The saturation field of the Hubbard model on the body-centred cubic lattice

Spin-½ electrons move on an infinite three-dimensional lattice. The bond vectors, in the lattice basis, are (1,0,0), (0,1,0), (0,0,1), (1,1,1). Each site has eight bonds.

  H = −Σ_bonds t T_ij + Σ_sites (U/2) q_i²,

with T_ij = Σ_σ (c†_iσ c_jσ + h.c.) and q_i = n_i − 1. Here t = 1 and U = 5. There is n = 1 electron per site. A field adds −ω times the total Sᶻ. What is the least ω = ω_c at which the state with all spins up is a ground state?

Bounds are rounded outwards (lower ones down, upper ones up), and Lanczos's values of Δ up; a tiny safety margin can shift even round values. Percentages come from the printed bounds.

A lower bound on ω_c. The polarized state cannot hop, and is an eigenstate of H with energy 0 per site. If one flipped spin changes H by Δ, a dilute gas of them wins for ω < −Δ. Apply S⁻_i, summed over the cells R with phase exp(ik·R) at k = (π, π, π). Lanczos's recursion from this state has the diagonal elements 0, 5, 5, 5, 5 and squared couplings 32, 76, 1084/19, 356644/5149. Two vectors give Δ = 2.5 − √(6.25 + 32) ≤ −3.6846, and further ones −6.5136, −7.9396 and −8.8578.
A larger basis has every configuration, up to translation, that H reaches in a few steps from a flip within one site. With 91 of them, the lowest Δ is about 0.000 at k = (0, 0, 0), −1.656 at (0, 0, π/2), −3.197 at (0, 0, π), −3.622 at (0, π, π/2), −4.123 at (2π/3, 2π/3, 2π/3), −6.341 at (π, π, π/2) and −8.119 at (π, π, π). At k = (π, π, π) the proved bounds are:
steps | configurations | ω_c is at least
1 | 9 | 3.6846
2 | 35 | 6.5136
3 | 91 | 8.1187
4 | 189 | 9.0268
6 | 559 | 9.9244
7 | 855 | 10.1613
The flip can also fall apart. A hole at k = (π, π, π) changes H by at most −5.5000, and a distant down electron at k = (0, 0, 0) by at most −5.5000, so ω_c ≥ 11, which is better.

An upper bound. Spread the terms of one cell of H − ωSᶻ over equivalent places in a cluster operator h. The whole is then a positive sum of symmetric copies of h, so if all spins up is lowest in each, it is an exact ground state. The table has the least ω for which this was proved, with each type of term's total shared equally and with the shares optimized. Sites are named by position, so 100 is the site at (1,0,0).
row | sites | bonds | equal weights | optimized | excess over 11 | seconds
(a) | 000 001 | 1 | 13.695 | 13.695 | 25% | <0.1
(b) | 000 001 011 | 2 | 14.096 | 12.913 | 17% | <0.1
(c) | 000 001 011 111 | 4 | 12.525 | 12.525 | 14% | <0.1
(d) | 000 001 010 111 | 3 | 15.380 | 12.496 | 14% | <0.1
(e) | 000 001 010 011 111 | 6 | 12.626 | 12.254 | 11% | 0.1
(f) | 000 001 011 101 112 | 4 | 16.783 | 12.233 | 11% | 0.2
(g) | 000 001 011 101 111 112 | 8 | 13.141 | 12.064 | 9.7% | 0.8
(h) | 000 011 101 110 111 222 | 5 | 18.171 | 12.050 | 9.5% | 0.6
(i) | 000 001 010 011 101 111 112 | 10 | 12.961 | 11.931 | 8.5% | 2
(j) | 000 011 101 111 121 211 222 | 6 | 19.512 | 11.915 | 8.3% | 2

Row (a), with sites numbered from 1 as listed, has bonds 12. At ω = 13.7, take
  h = −4 T_12 + 2.5(q_1² + q_2²)/2 − 13.7(Sᶻ_1 + Sᶻ_2)/2.
All spins up has −6.85. With Sᶻ lower by ½, 1, 3/2, … the lowest levels exceed that by about 0.68, 0.003, 7.53, 13.70. So ω_c ≤ 13.7. The table's 13.695 has a separate certificate, not shown, with less rounded coefficients.

Row (b) has bonds 12 23. At ω = 12.92, take
  h = −4(T_12 + T_23)/2 + 0.772(q_1² + q_3²)/2 + 1.728 q_2² − 6.461(Sᶻ_1 + Sᶻ_3)/2 − 6.459 Sᶻ_2.
All spins up has −6.46. The levels exceed that by about 0.29, 0.002, 1.76, 3.11, 8.72, 12.92. So ω_c ≤ 12.92. The table's 12.913 has a separate certificate.

Row (e) has bonds 12 13 15 24 34 45. At ω = 12.26, take
  h = −4(T_12 + T_13 + T_15 + T_24 + T_34 + T_45)/6 + 1.365(q_1² + q_4²)/2 + 1.135(q_2² + q_3² + q_5²)/3 − 6.129(Sᶻ_1 + Sᶻ_4)/2 − 6.131(Sᶻ_2 + Sᶻ_3 + Sᶻ_5)/3.
All spins up has −6.13. The levels exceed that by about 0.12, 0.001, 1.22, 1.98, 3.23, 3.97, 5.91, 7.16, 9.88, 12.26. So ω_c ≤ 12.26. The table's 12.254 has a separate certificate.

Row (g) has bonds 12 15 23 24 26 35 45 56. At ω = 12.07, take
  h = −4(T_12 + T_15 + T_23 + T_24 + T_26 + T_35 + T_45 + T_56)/8 + 1.107(q_1² + q_3² + q_4² + q_6²)/4 + 1.393(q_2² + q_5²)/2 − 6.036(Sᶻ_1 + Sᶻ_3 + Sᶻ_4 + Sᶻ_6)/4 − 6.034(Sᶻ_2 + Sᶻ_5)/2.
All spins up has −6.035. The levels exceed that by about 0.09, 0.001, 0.92, 1.46, 2.37, 2.92, 3.86, 4.38, 6.33, 7.56, 10.00, 12.07. So ω_c ≤ 12.07. The table's 12.064 has a separate certificate.

Row (j) is best, and equal weights reach only 12.525. Result: 11 ≤ ω_c ≤ 11.915. So no larger complex can lie more than 0.915 per flip below the best of the trial states. The upper bound comes from row (j), by a separate certificate that is not shown.